A massless particle in a power-law potential: local-energy bounds for a nonlocal operator

In the continuum in three dimensions (ħ = c = 1), H = |p| + V(r), where |p| = √(−∇²) and V = r^(2/3). Bound the lowest level E for ℓ = 0, ℓ = 1 and ℓ = 3. Gaps are relative to the kinetic energy.

Bounds are rounded outwards (lower ones down, upper ones up); bounds on L may have an extra margin. Gaps come from the printed numbers.

Dividing out r^ℓ turns each sector into the radial problem in D = 3 + 2ℓ dimensions. The kernel of |p| is negative off the diagonal, so Barta's inequality survives: E ≥ inf L, with L = V + (|p|ψ)/ψ, for any positive ψ. Take ψ = z^h Q(z), with z = a²/(a² + r²), h = (D + 1)/2 and a polynomial Q. Since z^h is the Poisson kernel, |p| acts on it by a derivative in a, and further derivatives give |p|z^(h+j) = z^h Tⱼ(z)/a, with T₀ = 2hz − 1 and Tⱼ₊₁ = Tⱼ + [Tⱼ/2 − (1 − z)(hTⱼ + zTⱼ′)]/(h + j). For each number of terms, a is chosen anew and linear programs choose Q, which is rounded to integers, and interval arithmetic proves each infimum. The tables show L at a few radii, the Ritz upper bound from the same functions, and the gap between the two bounds.

For ℓ = 0, D = 3, and the recursion starts with T₀ = −1 + 4z, T₁ = −1/4 − 2z + 6z², T₂ = −1/8 − z/2 − 3z² + 8z³ and T₃ = −5/64 − z/4 − 3z²/4 − 4z³ + 10z⁴.
- a = 1.5 and Q = 1 give L = V + (−2 + 8z)/3 ≥ 1.87, tightest at r ≈ 2.2. This ψ has ⟨|p|⟩ = 1 and ⟨V⟩ ≈ 1.13242.
- a = 1.5 and Q = 6 − z give L = V + (−23 + 104z − 24z²)/(6Q) ≥ 1.9, tightest at r ≈ 0 and 2.2.
- a = 1.2 and Q = 20 − 31z + 16z² give L = V + (−285 + 2680z − 4680z² + 2560z³)/(24Q) ≥ 2.032, tightest at r ≈ 0.69 and 2.3.
- a = 1.5 and Q = 25 − 9z − 23z² + 21z³ give L = V + (−1377 + 7952z − 48z² − 17152z³ + 13440z⁴)/(96Q) ≥ 2.062, tightest at r ≈ 0.97 and 2.2.
- a = 1.5 and Q = 27 + 270z − 1080z² + 1792z³ − 1430z⁴ + 452z⁵ give L ≥ 2.088, tightest at r ≈ 0.67 and 1.4.
terms | L(0.25) | L(0.8) | L(1.5) | L(3) | L(8) | lower | upper | gap | lower bound's time
1 | 2.325 | 2.271 | 1.977 | 1.947 | 3.424 | 1.87 | 2.1325 | 31% | 30 ms
2 | 2.236 | 2.248 | 2.007 | 1.989 | 3.455 | 1.9 | 2.1108 | 25% | 0.1 s
3 | 2.389 | 2.048 | 2.117 | 2.086 | 3.508 | 2.032 | 2.1092 | 9.2% | 0.1 s
4 | 2.328 | 2.077 | 2.080 | 2.125 | 3.532 | 2.062 | 2.1065 | 5.3% | 0.2 s
6 | 2.259 | 2.094 | 2.090 | 2.097 | 3.210 | 2.088 | 2.1038 | 1.9% | 0.3 s
With up to eight terms Ritz reaches 2.1037, which leaves a gap of 1.9% of the kinetic energy, itself about 0.841.

For ℓ = 1, D = 5, and the recursion starts with T₀ = −1 + 6z, T₁ = −1/6 − 2z + 8z², T₂ = −1/16 − 3z/8 − 3z² + 10z³ and T₃ = −1/32 − 3z/20 − 3z²/5 − 4z³ + 12z⁴.
- a = 2 and Q = 1 give L = V + (−1 + 6z)/2 ≥ 2.49, tightest at r ≈ 0 and 2.8. This ψ has ⟨|p|⟩ = 5/4 and ⟨V⟩ ≈ 1.4531.
- a = 2 and Q = 13 − 19z + 11z² give L = V + (−505 + 5370z − 8880z² + 5280z³)/(96Q) ≥ 2.62, tightest at r ≈ 1.9.
- a = 2 and Q = 27 − 15z − 25z² + 25z³ give L = V + (−759 + 6324z − 1920z² − 11200z³ + 9600z⁴)/(64Q) ≥ 2.647, tightest at r ≈ 1.3 and 2.6.
- a = 2 and Q = 11 + 534z − 1988z² + 3185z³ − 2472z⁴ + 763z⁵ give L ≥ 2.6673, tightest at r ≈ 0.95 and 1.8.
- With two terms the search removed under 15% of the error, so no bound is listed.
terms | L(0.4) | L(1.2) | L(2.5) | L(5) | L(12) | lower | upper | gap | lower bound's time
1 | 2.93 | 2.84 | 2.51 | 2.84 | 4.82 | 2.49 | 2.704 | 20% | 20 ms
3 | 2.971 | 2.681 | 2.634 | 3.003 | 4.936 | 2.62 | 2.6801 | 5.6% | 0.2 s
4 | 2.944 | 2.651 | 2.650 | 2.956 | 4.895 | 2.647 | 2.6766 | 2.8% | 0.2 s
6 | 2.848 | 2.6724 | 2.6733 | 2.783 | 4.225 | 2.6673 | 2.67460 | 0.68% | 0.3 s
With up to eight terms Ritz reaches 2.67458, which leaves a gap of 0.68% of the kinetic energy, itself about 1.07.

For ℓ = 3, D = 9, and the recursion starts with T₀ = −1 + 10z, T₁ = −1/10 − 2z + 12z², T₂ = −1/40 − z/4 − 3z² + 14z³ and T₃ = −1/112 − z/14 − 3z²/7 − 4z³ + 16z⁴.
- a = 2.5 and Q = 1 give L = V + (−2 + 20z)/5 ≥ 3.24, tightest at r ≈ 3.9. This ψ has ⟨|p|⟩ = 9/5 and ⟨V⟩ ≈ 1.7534.
- a = 2.5 and Q = 5 − 2z give L = V + (−48 + 540z − 240z²)/(25Q) ≥ 3.28, tightest at r ≈ 3.9.
- a = 2.5 and Q = 11 − 23z + 14z² give L = V + (−181 + 3050z − 6360z² + 3920z³)/(50Q) ≥ 3.44, tightest at r ≈ 1.8 and 3.7.
- a = 3 and Q = 6 + 19z − 51z² + 32z³ give L = V + (−387 + 1818z + 20568z² − 47152z³ + 28672z⁴)/(168Q) ≥ 3.452, tightest at r ≈ 2.1 and 3.6.
- a = 3 and Q = 1 + 1730z − 5586z² + 8040z³ − 5891z⁴ + 1835z⁵ give L ≥ 3.4577, tightest at r ≈ 0 and 3.5.
terms | L(0.6) | L(2) | L(4) | L(8) | L(20) | lower | upper | gap | lower bound's time
1 | 4.09 | 3.63 | 3.24 | 3.96 | 7.03 | 3.24 | 3.554 | 23% | 6 ms
2 | 3.90 | 3.62 | 3.28 | 3.98 | 7.05 | 3.28 | 3.477 | 14% | 0.1 s
3 | 4.448 | 3.447 | 3.444 | 4.094 | 7.113 | 3.44 | 3.4703 | 2.2% | 0.1 s
4 | 3.886 | 3.453 | 3.456 | 4.053 | 7.054 | 3.452 | 3.4680 | 1.2% | 0.2 s
6 | 3.797 | 3.4589 | 3.4627 | 3.924 | 6.218 | 3.4577 | 3.46745 | 0.70% | 0.3 s
With up to eight terms Ritz reaches 3.46743, which leaves a gap of 0.70% of the kinetic energy, itself about 1.39.

The step from ℓ = 0 to ℓ = 1 is between 0.563 and 0.587.